Interstitial ordering on the honeycomb lattice, with a hard core, V₆ and V₇

The infinite honeycomb lattice consists of the integer points (x, y) with x − y not divisible by 3, with metric R² = x² + xy + y². Each site has an occupation n = 0 or 1, and H = Σ V nᵢnⱼ, counting each pair once, with couplings labelled by symmetry class. No two particles may form a pair of class 1, 2, 3 or 4. The particles model guest atoms in one gallery of prismatic sites, ignoring any lower symmetry of the host.

class | R² | example | pairs per site
1 | 1 | (1,0) to (0,1) | 3/2
2 | 3 | (2,0) to (0,1) | 3
3 | 4 | (−1,0) to (1,0) | 3/2
4 | 7 | (−2,0) to (0,1) | 3
6 | 12 | (−2,0) to (0,2) | 3
7 | 13 | (4,0) to (0,1) | 3

Bound the least energy per site E₀ at each filling θ from 0 to close packing, for (V₆, V₇) = (1, −1).

With spatial averages θ = ⟨n⟩ and P = ⟨nᵢnⱼ⟩, the energy per site is E = 3V₆P₆ + 3V₇P₇. An inequality that holds in every state of a small cluster can be averaged over all the cluster's symmetry images. That makes it a linear constraint on these moments in any configuration, periodic or not. Below, a, b, c, … are the values on a cluster's sites, in order, and brackets give the classes of their pairs. Coexisting domains of two structures attain the chord between their points (θ, E). Kanamori's method proves a chord to be E₀ by writing E minus the chord as a sum of nonnegative terms.

For (1, −1), E = 3P₆ − 3P₇. A search of periodic cells suggests these structures, with moments (θ, P₆, P₇):
I: the empty lattice; (0, 0, 0); E = 0
II: particles only where 2x + 7y ≡ 1, 14 mod 36 (24-site cell); (1/12, 0, 1/24); E = −1/8
III: particles only where 7x − y ≡ 1, 5 mod 24 (16-site cell); (1/8, 0, 1/24); E = −1/8
IV: particles only at (1,0), with periods (3,0), (0,3) (6-site √3×√3 cell); (1/6, 0, 0); E = 0

On the triangle a (1,−1), b (4,0), c (0,1) [ac excluded; ab, bc in class 7], the integer N = a−b+c has ⟨N⟩ = θ and ⟨N²⟩ = 3θ − 4P₇, so N(N−1) ≥ 0 gives L₁ = θ − 2P₇ ≥ 0.
Chord I–II is exact, as E + (3/2)θ = (3/2)L₁ + 3P₆ ≥ 0.
On the 16-site cluster a (0,−2), b (2,−2), c (0,−1), d (1,−1), e (3,−1), f (−2,0), g (−1,0), k (1,0), l (2,0), m (−1,1), o (0,1), p (2,1), r (−2,2), s (0,2), t (1,2), u (−1,3), add these lines, whose means follow the arrows:
  5(e + u) − (a + b + d + f + k + l + m + o + r + s) → 0
  al + ar + bf + bs + fs + lr − (cp + gt) − 5(du + em) → −6P₆
  −(ct + gp) − 5(ae + fu) − 6(cu + eg) → −24P₇
  ao + bm + dr + fk − 2(ce + gu) → 0, in a further class 5, with R² = 9
  as + br + fl − 3eu → 0, in a further class 8, with R² = 16
Over 83 allowed states the least sum is −1, so L₂ = 1 − 6P₆ − 24P₇ ≥ 0.
Chord II–III is exact, as E + 1/8 = (1/8)L₂ + (15/4)P₆ ≥ 0.
On a (0,−1), b (1,−1), c (−1,0), d (1,0), e (2,0), f (−1,1), g (0,1), k (2,1), l (−2,2), m (0,2), o (−2,3), add:
  3(k + o) − 2(a + b + c + d + e + f + g + l + m) → −12θ
  2el − 3(ak + ao) → −4P₆
  −3(bo + ck + eo + kl) → −12P₇
  2(am + bl + ce) − 3(do + fk) → 0, in class 5
Over 26 allowed states the least sum is −2, so L₃ = 1 − 6θ − 2P₆ − 6P₇ ≥ 0.
Chord III–IV is exact, as E − (3θ − 1/2) = (1/2)L₃ + 4P₆ ≥ 0.
Also 1/6 − θ = (1/6)L₃ + (1/3)P₆ + P₇, so IV is close-packed.

So at chemical potential μ the ground state has θ = 1/12 for −3/2 < μ < 0 and θ = 1/8 for 0 < μ < 3. A linear program at fixed θ also bounds E₀, starting from the range that the one-site moment leaves each term alone (Fréchet's inequalities). The table gives its bound at the θ of II, III and IV as larger clusters are admitted, and the worst gap there, relative to |E| = 1/8 of II.

θ | 1/12 | 1/8 | 1/6 | gap
each term alone (Fréchet) | −1/4 | −3/8 | −1/2 | 400%
plus L on ≤ 3 sites | −1/8 | −3/16 | −1/4 | 200%
plus L on ≤ 11 sites | −1/8 | −1/8 | 0 | 0
plus L on ≤ 16 sites | −1/8 | −1/8 | 0 | 0

The searches whose results were kept took 0.1 s, with candidate clusters and inequalities already listed.